Rydberg blockade on an 11-site patch of the square lattice, at detuning Δ = 1.5

11 atoms sit on a square grid of spacing 1 (dots are empty):
  1  .  .  .
  2  3  4  .
  .  5  6  7
  8  9 10  .
 11  .  .  .
A radius of 1.6 blockades 22 pairs: 1–2, 1–3, 2–3, 2–5, 3–4, 3–5, 3–6, 4–5, 4–6, 4–7, 5–6, 5–8, 5–9, 5–10, 6–7, 6–9, 6–10, 7–10, 8–9, 8–11, 9–10, 9–11. No such pair may be doubly excited. In units of half the Rabi frequency, H = −Σ σˣᵢ − Δk on the allowed configurations, where k counts excited atoms and Δ = 1.5. Bound the lowest energy E₀.

Bounds, including those on Hψ/ψ, ⟨k⟩ and the cliques' levels, are rounded outwards (lower ones down, upper ones up). Widths come from the printed bounds.

Keeping the blockade only inside the cliques {1,2}, {3,4,5,6}, {7,10}, {8,9,11} enlarges the space, which can only lower the energy. Each clique is then a superatom whose drive grows as √size, with lowest level −(1.5 + √(2.25 + 4×4))/2 > −2.887, −(1.5 + √(2.25 + 4×3))/2 > −2.638 and −(1.5 + √(2.25 + 4×2))/2 > −2.351, so E₀ ≥ −2.887 − 2.638 − 2×2.351 = −10.227.

Off-diagonal elements are ≤ 0, so E₀ ≥ min Hψ/ψ for any ψ > 0 (Barta). The N(k) configurations with k excitations leave at most F(k) atoms free to be excited. Take ψ = 0.93ᵏ. Then Hψ/ψ (last column) is lowest for an excited set that leaves the most free:
k | N | such a set | its free atoms | F | −k/0.93 − 1.5k − 0.93F ≥
0 | 1 | {} | {1…11} | 11 | −10.23
1 | 11 | {1} | {4…11} | 8 | −10.02
2 | 33 | {1,11} | {4,5,6,7,10} | 5 | −9.81
3 | 32 | {1,4,10} | {8,11} | 2 | −9.59
4 | 5 | {1,4,8,10} | {} | 0 | −10.31
So this ψ gives E₀ ≥ −10.31. From above, ψ = 1.1ᵏ weights the rows by N×1.21ᵏ ≈ 1, 13.3, 48.3, 56.7, 10.7. The unrounded weights give ⟨k⟩ ≥ 2.483, so E₀ ≤ −(1.5 + 2/1.1)⟨k⟩ ≤ −8.23.

Now let ψ be any function of k. Barta gives E₀ ≥ −9.84 if every ratio r(k) = ψ(k+1)/ψ(k) has F(k)r(k) ≤ 9.84 − 1.5k − k/r(k−1). Rounding each down:
  r(0) = 9.84/11 → 0.894
  r(1) = (9.84 − 1.5 − 1/0.894)/8 → 0.902
  r(2) = (9.84 − 3 − 2/0.902)/5 → 0.924
  r(3) = (9.84 − 4.5 − 3/0.924)/2 → 1.046
and finally 9.84 − 6 − 4/1.046 ≈ 0.016 ≥ 0. This is a tridiagonal eigenproblem with squared off-diagonals (k+1)F(k) = 11, 16, 15, 8. Rayleigh's upper bound replaces F(k) by its mean (k+1)N(k+1)/N(k), giving 11, 2²×33/11 ≈ 12.0, 3²×32/33 ≈ 8.73, 4²×5/32 ≈ 2.50.

Or each excited atom brings its own factor:
atoms | neighbours | factor | true occupation ≈
1, 11 | 1: {2,3} | 1.07 | 0.38
2, 8 | 2: {1,3,5} | 1.07 | 0.33
7 | 7: {4,6,10} | 1.12 | 0.04
4, 10 | 4: {3,5,6,7} | 1.07 | 0.68
3, 9 | 3: {1,2,4,5,6} | 0.46 | 0.01
6 | 6: {3,4,5,7,9,10} | 0.3 | 0.01
5 | 5: {2,3,4,6,8,9,10} | 1.02 | 0.02
Of the 82 configurations, none is worse than the first of these three:
  none excited, all free: −6×1.07 − 2×0.46 − 1.02 − 0.3 − 1.12 ≥ −9.780
  {1,5,7,11} excited, none free: −6 − 2/1.07 − 1/1.02 − 1/1.12 ≥ −9.743
  {3,7,9} excited, none free: −4.5 − 2/0.46 − 1/1.12 ≥ −9.741
So E₀ ≥ −9.780, against −10.31 with one factor.

Barta's and Rayleigh's bounds, each optimized separately, with parameters counted after symmetry and widths relative to the 2.8173 that driving provably gains below −6:
  ψ(k), from the two tridiagonal eigenvalues (4 parameters): [−9.8348, −8.3343], 53%
  a factor per excited atom (7 parameters): [−9.7508, −8.7957], 34%
  × a function of k (10 parameters): [−9.4638, −8.7998], 24%
  × a factor per free atom (16 parameters): [−8.8916, −8.8155], 2.7%
  × pair factors at distance 2 in the blockade graph (25 parameters): [−8.8594, −8.8159], 1.5%
  eigenvector (all 82 configurations): [−8.8174, −8.8173]

Eigenvectors also give E₀ ≥ −8.1234 at Δ = 1.25 and −9.561 at 1.75. By concavity in Δ, the ground state's ⟨k⟩ lies between 4(8.8173 − 8.1234) = 2.7756 and 4(9.561 − 8.8173) = 2.9748.